The 6gφ level of CaH²⁰⁺ at R = 3 bohr

An electron in ℝ³ has H = −½Δ − 20/r_A − 1/r_B in atomic units, with A and B fixed 3 apart. In ξ = (r_A+r_B)/3 and η = (r_B−r_A)/3, 6gφ has axial angular momentum m = 3, one node in ξ and one node in η. We enclose the 6gφ eigenvalue E.

Bounds are rounded outwards (lower ones down, upper ones up). Gaps and percentages come from the printed numbers, unless stated otherwise.

At R = 0 the level is the 6g state of charge 21, at −49/8. 5fφ and 6gφ never cross, so at large R they end at −8 (n = 5 on A) and −50/9 (n = 6 on A), 6gφ with parabolic numbers n₁ = 1, n₂ = 1. The multipole series −50/9 − 1/R + 63/(40R³) estimates −5.831, without proof.

With E = −(2/9)p², 2r_Ar_B(H−E) splits into
X = −∂(ξ²−1)∂ + 9/(ξ²−1) + p²(ξ²−1) − 63ξ on ξ > 1 and Y = −∂(1−η²)∂ + 9/(1−η²) + p²(1−η²) − 57η on |η| < 1.
Let α be X's second eigenvalue, and β Y's second. Both grow with p, and they cancel at the p of 6gφ. So any p and λ with α ≥ λ ≥ −β prove E ≥ −(2/9)p², and the reverse inequalities prove the reverse.

For a lower bound take p = 5.15 and λ = −24, and put ν = 63/2p = 630/103 and x = 10.3(ξ−1). Expand in Laguerre functions, f = x^(3/2) e^(−x/2) Σ cₖLₖ⁽³⁾(x), whose squared norms go as the binomials C(k+3,3). X is the diagonal 20.6(k+2) − ν(ν−1) − 63, plus D†D with D = x d/dx + x/2 − 527/103, minus 46.35/(x+20.6). D†D is a sum of squares that link neighbouring k. The last term is −9/4 plus more squares, since f²x/(x+20.6) is the minimum of (f−d)² + xd²/20.6 over a second series d with coefficients dₖ. Dropping the squares that reach k ≥ 3 can only lower X + 24. It leaves a diagonal tail ≥ 30.4 and this form, exact in the proof and rounded here:
−31.35c₀² − 42.98c₁² + 98.55c₂² + (3.617c₀ + 4c₁)² + 4(2.617c₁ + 5c₂)² + 2.25(c₀ − d₀)² + 9(c₁ − d₁)² + 22.5(c₂ − d₂)² + 0.4369(d₀ − d₁)² + 2.184(d₁ − d₂)².
Gaussian elimination, here and below on the exact form, gives the pivots 2.69 (d₀), −17.9 (c₀), 11.6 (d₁), 13.6 (c₁), 24.0 (d₂), 9.65 (c₂). Each negative one counts an eigenvalue under λ, and with one negative pivot, α ≥ −24.

On series Σ (2l+1)uₗPₗ⁽³⁾(η) of associated Legendre functions, Y − 24 has the form Σ C(l+3,6)[(2l+1)(l²+l−81)uₗ² + 57(l+4)(uₗ−uₗ₊₁)² + 26.5225(l+4)(l+5)(uₗ−uₗ₊₂)²/(2l+3)]. Dropping the squares that reach l ≥ 12 leaves a tail ≥ 75 and this symmetric 9×9 band matrix:
l | diagonal | to l+1 | to l+2 | pivot
3 | 81.03 | −399 | −165.0 | 81.0
4 | 963.2 | −3192 | −1215 | −1002
5 | 7154 | −14364 | −5141 | 22831
6 | 37209 | −47880 | −16338 | 34726
7 | 149189 | −131670 | −43247 | 75981
8 | 493937 | −316008 | −100607 | 169221
9 | 1.414×10⁶ | −684684 | −212392 | 423546
10 | 3.200×10⁶ | −1369368 | – | 1.12×10⁶
11 | 5.104×10⁶ | – | – | 2.00×10⁶
With one negative pivot, β ≥ 24 and E ≥ −(2/9)(5.15)² ≥ −5.90.

For an upper bound keep every square, but set the coefficients with k ≥ 3 or l ≥ 12 to zero, which can only raise α and β. At p = 5.1, λ = −24 and ν = 105/17, X + 24 gives
−32.42c₀² − 48.09c₁² + 83.78c₂² + (3.676c₀ + 4c₁)² + 4(2.676c₁ + 5c₂)² + 10(1.676c₂)² + 2.25(c₀ − d₀)² + 9(c₁ − d₁)² + 22.5(c₂ − d₂)² + 0.4412(d₀ − d₁)² + 2.206(d₁ − d₂)² + 6.618d₂²,
with pivots 2.69 (d₀), −18.5 (c₀), 11.6 (d₁), 9.78 (c₁), 30.6 (d₂), −64.1 (c₂), so α < −24. Y − 24 gives Σ C(l+3,6)[(2l+1)(l²+l−81)uₗ² + 57(l+4)(uₗ−uₗ₊₁)² + 26.01(l+4)(l+5)(uₗ−uₗ₊₂)²/(2l+3)]:
l | diagonal | to l+1 | to l+2 | pivot
3 | 77.84 | −399 | −161.8 | 77.8
4 | 939.7 | −3192 | −1192 | −1106
5 | 7052 | −14364 | −5042 | 21345
6 | 36870 | −47880 | −16022 | 33443
7 | 148254 | −131670 | −42412 | 71562
8 | 491677 | −316008 | −98663 | 145045
9 | 1.409×10⁶ | −684684 | −208288 | 234841
10 | 3.605×10⁶ | −1369368 | – | −406052
11 | 8.418×10⁶ | – | – | 2.04×10⁷
With 2 negative pivots, β < 24 and E < −5.78.

Keeping N Laguerre and L Legendre terms, and tuning p, gives these bounds on E. The spreads are the distances between the two bounds on α, and on β, at the true p.
N | L | α spread | β spread | lower | upper | gap/(−E) | time
0 | 0 | – | – | −18.9 | none | – | 6 ms
3 | 3 | 0.3 | 58 | −12.3 | −4.4 | 135% | 10 ms
3 | 5 | 0.3 | 16 | −6.99 | −5.48 | 26% | 8 ms
3 | 7 | 0.3 | 5 | −6.32 | −5.80 | 8.9% | 8 ms
3 | 9 | 0.3 | 0.1 | −5.874 | −5.835 | 0.67% | 10 ms
4 | 11 | 0.001 | 0.001 | −5.84505 | −5.84487 | 0.0031% | 8 ms
5 | 13 | 5×10⁻⁷ | 5×10⁻⁶ | −5.84490358 | −5.84490309 | 8.4×10⁻⁶% | 10 ms
The first row, with no squares, solves 12p + 31.5/p − 992.25/p² = 102.25. With long cuts but one whole group of squares omitted, the bound is −10.5 without 57(1−η) (80% too low), −8.26 without p²(1−η²) (41% too low), −6.66 without D†D (14% too low) and −5.889 without the differences of the dₖ (0.75% too low). The estimate −5.831 was 0.24% too high.

Uncertified, the eigenfunctions of X and Y for 6gφ have ⟨ξ⟩ = 1.656, ⟨ξ²⟩ = 2.947, ⟨η⟩ = 0.522 and ⟨η²⟩ = 0.348. So ⟨1/r_A⟩ = (2/3)(1.656 + 0.522)/(2.947 − 0.348) = 0.559, ⟨1/r_B⟩ = (2/3)(1.656 − 0.522)/(2.947 − 0.348) = 0.291. Their unrounded values give ⟨−½Δ⟩ = 5.62 and, by the virial theorem, dE/dR = 0.073.

Going through the components of 6g, cuts that reach a gap of 0.01% before rounding give:
level | ξ, η nodes | p | N | L | E
6gσ | 1, 4 | 5.2 | 5 | 15 | [−6.0303, −6.0301]
6gπ | 1, 3 | 5.2 | 5 | 14 | [−5.9388, −5.9386]
6gδ | 1, 2 | 5.1 | 5 | 12 | [−5.8832, −5.8827]
6gφ | 1, 1 | 5.1 | 4 | 11 | [−5.8451, −5.8448]
6gγ | 1, 0 | 5.1 | 4 | 9 | [−5.8174, −5.8171]
This proves 6gσ < 6gπ < 6gδ < 6gφ < 6gγ.